Three strictly correlated electrons in a dot of 15 squares

In the continuous plane, the density ρ is constant on unit squares, listed with their lowest corners: A (1,0) 0.3, B (2,0) 0.5, C (1,1) 0.3, D (2,1) 0.3, E (3,1) 0.3, F (0,2) 0.1, G (1,2) 0.2, H (2,2) 0.2, J (3,2) 0.2, K (4,2) 0.1, L (1,3) 0.1, M (2,3) 0.1, P (3,3) 0.1, Q (4,3) 0.1, R (3,4) 0.1. Pairs at distance d repel with w = 1/d. V is the least mean repulsion of any plan, a joint distribution of the 3 positions with density ρ.

Bounds on V are rounded outwards (lower ones down, upper ones up). Gaps come from the printed numbers.

With ∫rρ = (7.5, 5.6) and ∫r²ρ = 36.200, the mean d² of a pair is at most (36.200 − 87.61/3) ≈ 6.997, which would need a fixed centre of mass. As w is falling and convex in d², V ≥ 1.134.

A plan on cell centres becomes a continuous one, with the same distances, when all particles slide together across their cells. This one gives V ≤ 1.403:
probability | cells | d² | repulsion, rounded
0.1 | ADM | 2, 10, 4 | 0.7071 + 0.3162 + 0.5000 = 1.5233
0.1 | ADP | 2, 13, 5 | 0.7071 + 0.2774 + 0.4472 = 1.4317
0.1 | ADQ | 2, 18, 8 | 0.7071 + 0.2357 + 0.3536 = 1.2964
0.1 | BCJ | 2, 5, 5 | 0.7071 + 0.4472 + 0.4472 = 1.6015
0.1 | BEG | 2, 5, 5 | 0.7071 + 0.4472 + 0.4472 = 1.6015
0.1 | BFH | 8, 4, 4 | 0.3536 + 0.5000 + 0.5000 = 1.3536
0.1 | BGJ | 5, 5, 4 | 0.4472 + 0.4472 + 0.5000 = 1.3944
0.1 | BHK | 4, 8, 4 | 0.5000 + 0.3536 + 0.5000 = 1.3536
0.1 | CEL | 4, 4, 8 | 0.5000 + 0.5000 + 0.3536 = 1.3536
0.1 | CER | 4, 13, 9 | 0.5000 + 0.2774 + 0.3333 = 1.1107

For a lower bound, take any plan and round each coordinate up or down at random, independently and without bias, to a mesh of spacing h. That adds a variance of h²/6 on average, so if w″ ≤ κ the repulsion rises by at most κh²/6 for each pair and axis, or κh² in all. Lowering 1/d to (3c² − d²)/(2c³) for d < c makes κ = 2/c³. Whatever the plan, each cell's weight goes equally to its corners, giving node occupations m. So for any potential u on the nodes, the rounded plan costs at least the mesh bound, Σmu + min(repulsion − Σu), minimized over all their configurations. For h = 1 and c = 2.4, with an optimal u rounded:
y = 0, x = 1, 2, 3: m = 0.075, 0.2, 0.125; u = 0.205, 0.32, 0.279
y = 1, x = 1, 2, 3, 4: m = 0.15, 0.35, 0.275, 0.075; u = 0.366, 0.513, 0.498, 0.315
y = 2, x = 0, 1, 2, 3, 4, 5: m = 0.025, 0.15, 0.25, 0.25, 0.15, 0.025; u = 0.165, 0.401, 0.568, 0.56, 0.361, 0.149
y = 3, x = 0, 1, 2, 3, 4, 5: m = 0.025, 0.1, 0.15, 0.15, 0.125, 0.05; u = 0.118, 0.298, 0.443, 0.443, 0.298, 0.094
y = 4, x = 1, 2, 3, 4, 5: m = 0.025, 0.05, 0.075, 0.075, 0.025; u = 0.142, 0.22, 0.22, 0.132, 0.014
y = 5, x = 3, 4: m = 0.025, 0.025; u = 0.046, 0
Rounded down, Σmu is 1.1634 and the minimum is 0.0064, with particles at (3, 1), (3, 2) and (0, 3).

Finer meshes, with upper bounds from sliding plans across cells of side h (the best of which stands for V in gap/V), give
h | nodes | c | mesh bound | κh², rounded up | V ≥ | V ≤ | gap/V | time
1 | 26 | 2.4 | 1.169 | 0.145 | 1.024 | 1.403 | 29% | 0.03 s
1/2 | 81 | 2.1 | 1.239 | 0.054 | 1.185 | 1.314 | 9.9% | 0.1 s
1/3 | 166 | 2 | 1.256 | 0.028 | 1.228 | 1.302 | 5.7% | 0.7 s
1/4 | 281 | 1.9 | 1.268 | 0.019 | 1.249 | 1.297 | 3.7% | 3 s

Averages over the finest plan (uncertified):
one electron in | the others' centre | nearest neighbour
A, around (1.5, 0.5) | (2.9, 2.5) | 1.9
B, around (2.5, 0.5) | (2.6, 2.4) | 1.9
C, around (1.5, 1.5) | (3.0, 2.0) | 1.9
D, around (2.5, 1.5) | (2.5, 2.2) | 1.8
E, around (3.5, 1.5) | (1.9, 2.1) | 1.9
F, around (0.5, 2.5) | (2.8, 1.6) | 2.4
G, around (1.5, 2.5) | (3.1, 1.5) | 2.0
H, around (2.5, 2.5) | (2.5, 1.4) | 1.9
J, around (3.5, 2.5) | (1.9, 1.4) | 2.1
K, around (4.5, 2.5) | (2.0, 1.6) | 2.5
L, around (1.5, 3.5) | (2.7, 1.3) | 2.4
M, around (2.5, 3.5) | (2.3, 1.1) | 2.3
P, around (3.5, 3.5) | (2.1, 1.0) | 2.4
Q, around (4.5, 3.5) | (2.2, 1.3) | 2.8
R, around (3.5, 4.5) | (2.2, 1.2) | 2.9